Sums of squares for a spin-½ chain with XIX, XXZ, ZXX and X terms

Each site n ∈ ℤ has a spin ½, with Pauli matrices Xₙ, Yₙ, Zₙ, and

H = Σₙ [−XₙXₙ₊₂ + XₙXₙ₊₁Zₙ₊₂ + ZₙXₙ₊₁Xₙ₊₂ − 0.25 Xₙ].

Bound the ground-state energy per site, e, by writing H as a constant plus squares.

Bounds are rounded outwards (lower ones down, upper ones up), but values after ≈ are rounded to the nearest. Gaps come from the printed numbers.

Term by term, e ≥ −3.25. Anticommuting terms do better, with a term shared among its translates where that helps: ((1/3)X₁X₂Z₃ + (1/3)X₂X₃Z₄ + (1/3)X₃X₄Z₅)² = 1/3 and (−X₁X₃ + 0.5Z₁X₂X₃ + 0.5Z₃X₄X₅)² = 1.5, which leaves −0.25X₁, so e ≥ −0.25 − √(1/3) − √1.5 ≥ −2.053.

A square A†A has a nonnegative mean, and a Pauli string's lies in [−1, 1]. Write ≃ for equality once summed over translates.
A = 5 − 3X₁X₃ + 3Z₁X₂X₃ + 3Z₃X₄X₅ has A†A = 52 − 30X₁X₃ + 30Z₁X₂X₃ + 30Z₃X₄X₅ ≃ 52 − 30X₁X₃ + 60Z₁X₂X₃.
B = 5 − 3X₃X₅ + 3X₁X₂Z₃ + 3X₃X₄Z₅ has B†B = 52 − 30X₃X₅ + 30X₁X₂Z₃ + 30X₃X₄Z₅ ≃ 52 − 30X₁X₃ + 60X₁X₂Z₃.
The summand of H is then ≃ (1/60) A†A + (1/60) B†B − 26/15 − (1/4) X₁, so e ≥ −26/15 − 1/4 = −119/60 ≈ −1.9833.

A better choice:
C = 10 − 6X₁X₃ + 5Z₁X₂X₃ + 5Z₃X₄X₅ has C†C = 186 − 120X₁X₃ + 100Z₁X₂X₃ + 100Z₃X₄X₅ ≃ 186 − 120X₁X₃ + 200Z₁X₂X₃.
D = 9 − 2X₃ − 4X₃X₅ + 4X₁X₂Z₃ + 4X₃X₄Z₅ + Z₃X₄X₅ has D†D = 134 − 36X₃ + 16X₅ − 16X₄Z₅ − 72X₃X₅ + 8Y₃Y₅ + 72X₁X₂Z₃ + 72X₃X₄Z₅ + 18Z₃X₄X₅ + 8X₁X₂X₄X₅ ≃ 134 − 20X₁ − 16X₁Z₂ − 72X₁X₃ + 8Y₁Y₃ + 144X₁X₂Z₃ + 18Z₁X₂X₃ + 8X₁X₂X₄X₅.
E = 9X₃ + 4Y₁Y₃ − 7X₃X₅ + 6X₁X₂Z₃ + 6X₃X₄Z₅ − 6Z₃X₄X₅ has E†E = 254 − 126X₅ + 108X₄Z₅ − 72Y₃Y₅ + 48Z₁X₂X₃ − 72X₁X₂X₄X₅ ≃ 254 − 126X₁ + 108X₁Z₂ − 72Y₁Y₃ + 48Z₁X₂X₃ − 72X₁X₂X₄X₅.
The summand of H is then ≃ 0.00417 C†C + 0.0069 D†D + 0.00077 E†E − 1.8958 − 0.01498 X₁ + 0.02724 X₁Z₂ − 0.0028 X₁X₃ + 0.00024 Y₁Y₃ + 0.0064 X₁X₂Z₃ + 0.00484 Z₁X₂X₃ + 0.00024 X₁X₂X₄X₅, so e ≥ −1.95254, after subtracting the sizes of the leftover strings.

Matrix-product states of bond dimension χ give e ≤ −1.794 (χ = 2), −1.8114 (χ = 4) and −1.8115 (χ = 8 to 32). From its unrounded means, the best has ⟨C†C⟩ = 11.6, ⟨D†D⟩ = 6.5 and ⟨E†E⟩ = 29. With their weights these contribute 0.048 + 0.045 + 0.022 = 0.115 to its excess of about 0.141 over −1.95254, and the leftover strings the rest. The best product state found has −1.7423, which puts the correlation energy at about 0.0692. Gaps to −1.8115 below are fractions of that.

A semidefinite program finds the best squares built from all strings, of limited length, in a window of sites, with leftover terms of H bounded by their size:

most factors | most sites spanned | window | strings | e ≥ | gap | time
1 | 1 | 4 | 13 | −3.25 | 21× | 0.02 s
1 | 1 | 12 | 37 | −3.25 | 21× | 0.03 s
2 | 2 | 4 | 40 | −2.062 | 362% | 0.03 s
2 | 2 | 10 | 112 | −1.997 | 268% | 0.4 s
2 | 3 | 6 | 100 | −1.827 | 22% | 0.3 s
3 | 3 | 4 | 112 | −2.062 | 362% | 0.2 s
3 | 3 | 6 | 208 | −1.8156 | 5.9% | 3 s
2 | 3 | 10 | 184 | −1.8195 | 12% | 2 s

So −1.8156 ≤ e ≤ −1.8115. The lower bound comes from the row (3, 3, 6), by a separate certificate that is not printed. The row (2, 3, 6) falls from −1.827 to −1.837 when the squares may not use Xₙ anywhere, −1.833 without Zₙ, −1.832 without XₙZₙ₊₁, −1.832 without ZₙXₙ₊₁, −1.832 without ZₙXₙ₊₂, −1.832 without XₙZₙ₊₂, −1.831 without XₙXₙ₊₁ and −1.829 without XₙXₙ₊₂. Other strings, which it uses no more than these, were not tested.

uncertified mean | best row's optimum | trial state
XₙXₙ₊₂ | 0.753 | 0.762
XₙXₙ₊₁Zₙ₊₂ | −0.423 | −0.415
ZₙXₙ₊₁Xₙ₊₂ | −0.423 | −0.415
Xₙ | 0.869 | 0.880
XₙZₙ₊₁ | −0.403 | −0.409
YₙYₙ₊₂ | 0.134 | 0.120
XₙXₙ₊₁Xₙ₊₃Xₙ₊₄ | 0.583 | 0.578